Certified bond orders and spin correlations of a ring of 9 sites with bonds to first and second neighbours in the Hubbard model

The nine sites have one orbital each, and the 18 bonds are 1–2–…–9, 1–3, 1–8, 1–9, 2–4, 2–9, 3–5, 4–6, 5–7, 6–8 and 7–9. The Hamiltonian is H = −t Σ hᵢⱼ + U Σ nᵢ↑nᵢ↓, where hᵢⱼ = Σσ (c†ᵢσ cⱼσ + h.c.) hops along a bond. Here t = −1 and U = 2, so energies are in units of |t|.

Consider the lowest state of this finite lattice model with seven electrons and total spin S = Sᶻ = 1/2, or the equal mixture if there are several. We bound its expectation values of seven local operators X, such as h₁₂, n₁↑n₁↓ and S₁·S₃. A bond's order is ⟨hᵢⱼ⟩/2.

Bounds are rounded outwards (lower ones down, upper ones up). Ratios and percentages come from the printed numbers.

The one-electron levels are −2 (twice), −1.532 (twice), −0.347 (twice), 1.879 (twice) and 4, so seven free electrons leave an open shell, with three in the two orbitals at −1.532. A Lanczos vector of spin 1/2 over 10,584 determinants shows that the lowest doublet has ⟨H⟩ ≤ −10.3857, against −9.9365 for the best determinant found, a correlation energy of 0.4492. So that doublet's ⟨X⟩ lies between the least and greatest values over all moments that obey its ceiling on ⟨H⟩, make ⟨A†B⟩ a positive semidefinite matrix, and have ⟨A†Z⟩ = 0 for Z = Σnᵢ − 7 and the total Sᶻ − 1/2 and S⁺. They are also invariant under the 18 permutations of the sites that preserve H. A and B run over 1, cᵢσ, nᵢ, nᵢ↑nᵢ↓, cᵢ↑cᵢ↓ and the spins Sᵢ and the families below, together with adjoints, spin-rotated images and i ↔ j.

level | added | moments | ⟨H⟩ ≥ | room under the ceiling | room/correlation energy | seconds for all X
1 | nᵢ↓cᵢ↑ on the 9 sites | 59 | −11.1268 | 0.7411 | 165% | 1.0
2 | Sᶻᵢcⱼ↑ + S⁻ᵢcⱼ↓ on the 18 bonds; Sᶻᵢcₖ↑ + S⁻ᵢcₖ↓ on the 18 pairs i, k two bonds apart | 443 | −10.5891 | 0.2034 | 45% | 19
3 | c†ⱼ↓cᵢ↑cᵢ↓ on the 18 bonds; c†c and cc on all 36 pairs (the D, Q and G conditions); nᵢcⱼ↑ on the 18 bonds | 1285 | −10.4628 | 0.0771 | 17% | 250
4 | stationarity conditions, ⟨[H, A†B]⟩ = 0, true of any eigenstate, for A and B of the form cᵢ↑ or nᵢ↓cᵢ↑ | 1285 | −10.4606 | 0.0749 | 17% | 210

Each end of each interval on ⟨X⟩ has its own verified certificate.

X | level 1 | level 2 | level 3 | level 4 | symmetry-averaged trial state
h₁₂ | [−0.64, −0.16] | [−0.446, −0.265] | [−0.399, −0.305] | [−0.391, −0.308] | −0.337
h₁₃ | [−1.14, −0.56] | [−1.07, −0.83] | [−1.046, −0.902] | [−1.035, −0.927] | −1.014
h₁₂ − h₁₃ | [−0.07, 0.96] | [0.39, 0.80] | [0.508, 0.731] | [0.537, 0.723] | 0.677
n₁↑n₁↓ | [0.006, 0.122] | [0.050, 0.118] | [0.0659, 0.1109] | [0.0792, 0.1041] | 0.0986
S₁·S₂ | [−0.49, 0.40] | [−0.085, 0.050] | [−0.034, 0.027] | [−0.032, 0.025] | −0.003
S₁·S₃ | [−0.49, 0.40] | [−0.201, −0.082] | [−0.170, −0.115] | [−0.162, −0.117] | −0.140
S₁·S₅ | [−0.49, 0.40] | [−0.076, 0.069] | [−0.032, 0.043] | [−0.031, 0.040] | 0.013

Level 2 proves that ⟨h₁₂⟩ > ⟨h₁₃⟩. No level proves that the spins on sites 1 and 5 are ferromagnetically correlated, as in the trial state. Subtracting level 4's intervals of h₁₂ and h₁₃ would give [0.536, 0.727], 1.03 times as wide as bounding the difference itself. Stationarity narrows the intervals by 5% for S₁·S₅ up to 45% for n₁↑n₁↓.

A worse trial state raises the ceiling. At level 3 the interval for h₁₃ then grows like this:

ceiling raised by | room | interval | width/√room
0 | 0.0771 | [−1.046, −0.902] | 0.52
0.08 | 0.1571 | [−1.065, −0.853] | 0.53
0.2 | 0.2771 | [−1.092, −0.793] | 0.57
1 | 1.0771 | [−1.169, −0.500] | 0.64

From the first row to the third, the width goes as the room to the power 0.57.